Certified correlations of the spin-½ Heisenberg chain of linked tetrahedra

Each cell n ∈ ℤ has spins aₙ, bₙ, cₙ and dₙ of length ½ (ħ = 1), and

H = Σₙ [aₙ·bₙ + aₙ·cₙ + aₙ·dₙ + bₙ·cₙ + bₙ·dₙ + cₙ·dₙ − 2 dₙ·aₙ₊₁].

Bound the mean of O = dₙ·aₙ₊₂, averaged over n, in every ground state, and then other correlations.

Bounds are rounded outwards (lower ones down, upper ones up). Widths come from the printed bounds.

The spectrum of O runs from −0.75 to 0.25. A matrix-product state of bond dimension χ = 48 has energy at most U = −1.7416 per cell. A ground state of H is a trial state for H + tΣₙO, so if that operator's energy is at least L(t), then t⟨O⟩ ≥ L(t) − U.

Averaged over translations, any state's density matrix on the consecutive sites c₁, d₁, a₂, b₂, c₂, d₂, a₃, b₃, c₃, d₃, a₄ (written c₁…a₄) has equal marginals on its first and last seven spins. Minimizing the energy over all such matrices, at round values of t picked with hindsight from the optimization below, gives:

t | L(t) | ⟨O⟩
−0.2 | −1.7467 | ≤ 0.026
−0.1 | −1.7415 | ≤ −0.001
−0.05 | −1.7428 | ≤ 0.024
0.1 | −1.7709 | ≥ −0.293
0.2 | −1.7946 | ≥ −0.265
0.5 | −1.883 | ≥ −0.283

With t optimized for each side, and shown rounded, the interval closes as follows. Each row rests on separate certificates, which are not printed. Widths are fractions of the operator's spectral range.

best cluster tried of each length, by L(0) | L(0) | best t (lower, upper) | ⟨O⟩ | width | time
a₁…a₃ | −1.768 | 0.4308, −0.105 | −0.373 to 0.029 | 40% | 0.2 s
d₁…a₄ | −1.7503 | 0.2379, −0.18 | −0.264 to 0.024 | 29% | 0.5 s
c₁…a₄ | −1.7503 | 0.2378, −0.124 | −0.264 to −0.002 | 26% | 3 s

Without any U, c₁…a₄ allows −0.75 to 0.25; with U = −0.99999 (χ = 1), −0.728 to 0.25; with U = −1.618 (χ = 2), −0.459 to 0.219; with U = −1.7387 (χ = 4), −0.276 to 0.019; with U = −1.7402 (χ = 8), −0.270 to 0.008.

The same method bounds other means. The last two columns, from the density matrix that gives L(0) and from the trial state, are uncertified.

operator | spectral range | proved on c₁…a₄ | width | at L(0) | trial state
aₙ·bₙ | 1 | −0.489 to 0.234 | 72% | 0.000 | 0.0001
aₙ·dₙ | 1 | −0.651 to −0.129 | 52% | −0.603 | −0.605
bₙ·cₙ | 1 | −0.75 to −0.235 | 52% | −0.750 | −0.750
dₙ·aₙ₊₁ | 1 | 0.170 to 0.222 | 5.2% | 0.199 | 0.193
aₙ·aₙ₊₁ | 1 | −0.303 to −0.049 | 25% | −0.259 | −0.241
dₙ·aₙ₊₂ | 1 | −0.264 to −0.002 | 26% | −0.189 | −0.126
aₙ·dₙ₊₁ | 1 | −0.128 to 0.222 | 35% | 0.196 | 0.162
aₙ·aₙ₊₂ | 1 | −0.194 to 0.213 | 41% | 0.169 | 0.087
dₙ·aₙ₊₃ | 1 | −0.482 to 0.25 | 73% | 0.241 | 0.050

The signs of ⟨aₙ·bₙ⟩, ⟨aₙ·dₙ₊₁⟩, ⟨aₙ·aₙ₊₂⟩ and ⟨dₙ·aₙ₊₃⟩ stay open.